The lowest [3,1]F° level of four electrons on a many-valley donor of charge 10, by projecting the repulsion

In an isotropic effective-mass model, four electrons with spin and valley labels are bound to a fixed charge Z = 10. In the continuum and in effective hartree, H = Σᵢ(pᵢ²/2 − 10/rᵢ) + Σᵢ<ⱼ 1/rᵢⱼ. The sector [3,1]F° has an orbital function of Young symmetry [3,1] (three electrons can share an orbital, but not four), L = 3 and odd parity, with multiplets at E₁ ≤ E₂ ≤ …. Enclose E₁.

Bounds and ranges are rounded outwards (lower ends down, upper ends up), with the blocks' levels rounded down. The shares kept and each step's gap come from the printed numbers.

Without repulsion the orbitals lie at −50/n², and [3,1]F° begins with 1s³4f at −153.125; 1s³5f at −152. So E₁ ≥ −153.125. As Z → ∞ the lowest level becomes 1s³4f. The hydrogenic Slater integrals of 1s³4f, in units of Z, are F⁰ = 5/8 for 1s²; F⁰ = 122069/1953125, G³ = 704/48828125 for 1s4f.

For a projector P on pair functions, Cauchy–Schwarz gives 1/r₁₂ ≥ P(P r₁₂ P)⁻¹P (Bazley). With a single function this replaces ⟨1/r₁₂⟩ by 1/⟨r₁₂⟩. At Z = 10 the six pairs of 1s³4f [3,1]F° are:
pair | number | ⟨1/r₁₂⟩ | ⟨r₁₂⟩ | share kept
1s² [2]S | 3 | F⁰ = 6.250 | 0.2188 | 73%
1s4f [1,1]F° | 2 | F⁰ − G³/7 = 0.6250 | 1.806 | 89%
1s4f [2]F° | 1 | F⁰ + G³/7 = 0.6250 | 1.806 | 89%
Summed over pairs, that keeps 15.4 of a repulsion of 20.6.

Let P cover all pairs from 1s, 4f, so that an electron outside this set feels no repulsion. Lower all omitted orbitals of each l to the first of them, written for instance ≥5f (Fox). This comparison Hamiltonian splits into blocks. The inner block, with all four in the set, has five states, starting at −137.750. The others have infinitely degenerate levels. Here are the lowest few, one for each symmetry of the core, which is named by its largest component:
1s³ [3]S + ≥5f: −136.286 − 50/25 ≥ −138.286
1s² [2]S + ≥2p, ≥3d: −95.429 − 50/4 − 50/9 ≥ −113.485
The first undercuts −137.750, so E₁ ≥ −138.286.

Next we add hydrogenic shells or compact orbitals r^(l+j) exp(−20r), j = 0, 1, …, whose one-electron levels are also replaced by lower bounds. Compact (1,1) means one s and one p in all. At each step E₁ lies above the lesser of the two block columns, and below full CI in the same orbitals, all verified in interval arithmetic. Gaps are relative to 19.550, the best CI energy's rise above −153.125, and times leave out the integrals and the other moves.
step | added | states | inner block's lowest level | lowest other block | CI | gap | seconds | other moves tried, and their gaps
1 | 1s, 4f | 5 | −137.750 | [3]S + ≥5f at −138.286 | −132.500 | 30% | 0.1 | –
2 | compact (1,1) | 36 | −135.032 | [3]S + ≥5f at −135.567 | −132.805 | 14% | 0.1 | 5f: 26%
3 | compact (2,2,1) | 404 | −134.183 | [3]S + ≥5f at −134.718 | −133.148 | 8.0% | 0.5 | 5f: 10%
4 | 5f | 978 | −134.257 | [3]S + ≥6f at −134.107 | −133.425 | 4.3% | 0.6 | compact (3,3,2,1): 6.1%
5 | compact (3,3,2,1) | 5790 | −133.999 | [3]S + ≥6f at −133.849 | −133.539 | 2.4% | 2.5 | 6f: 4.2%
6 | compact (5,4,3,2) | 21660 | −133.895 | [3]S + ≥6f at −133.746 | −133.574 | 1.6% | 6.6 | 6f: 2.3%
7 | 6f | 30885 | −133.895 | [3]S + ≥7f at −133.378 | −133.575 | 1.6% | 10 | –
Step 4 moves the limiting block's ≥5f to ≥6f, worth 50(1/25 − 1/36) = 0.611, and the bound, now set by the inner block, gains 0.461. Thus −133.895 ≤ E₁ ≤ −133.575, from step 7.

These diagnostics are uncertified, and use unrounded values. The last CI state's repulsion of 18.5 comes mainly from the pair symmetries below. The fourth column is the share that the projection misses in each step's own CI state. The last is how far the lowest inner level, whichever state that then is, falls if this symmetry's repulsion is dropped.
symmetry | pairs | repulsion | missed at steps 1–7 | fall
[2]S | 3.00 | 17.2 | 27%, 6.6%, 3.1%, 3.1%, 2.2%, 1.8%, 1.8% | 17.6
[1,1]F° | 2.00 | 0.867 | 11%, 11%, 11%, 0.74%, 0.74%, 0.72%, 0.66% | 1.01
[2]F° | 1.00 | 0.434 | 11%, 11%, 11%, 0.74%, 0.74%, 0.72%, 0.66% | 0.475
In all 0.31 is missed, 97% of it in [2]S pairs, against a last gap of 0.320. Traces aside, the CI state (in brackets, the inner block's) has 2.999 (2.999) s and 1.000 (1.000) f electrons, and in unscreened orbitals it includes 73% (76%) 1s³4f and 26% (23%) 1s³5f.

The [3,1]F° continuum starts at the lowest [3]S level of three electrons, which a separate calculation puts in [−132.06, −132.05]. So E₁ is bound by 1.51 to 1.85. With the inner block's next level in place of its lowest, the lower bound on E₂ first clears −133.575 at step 7, with −133.378, which proves E₂ − E₁ ≥ 0.197.

Beyond first order, Δ = E₁ + (49/32)Z² − 2.06250Z lies in [−1.395, −1.075]. Projection and CI at other charges give:
Z = 6 (1s, 4f–7f + 14 compact): E₁ in [−43.990, −43.826], Δ in [−1.240, −1.076]
Z = 18 (1s, 4f–6f + 14 compact): E₁ in [−460.741, −460.060], Δ in [−1.741, −1.060]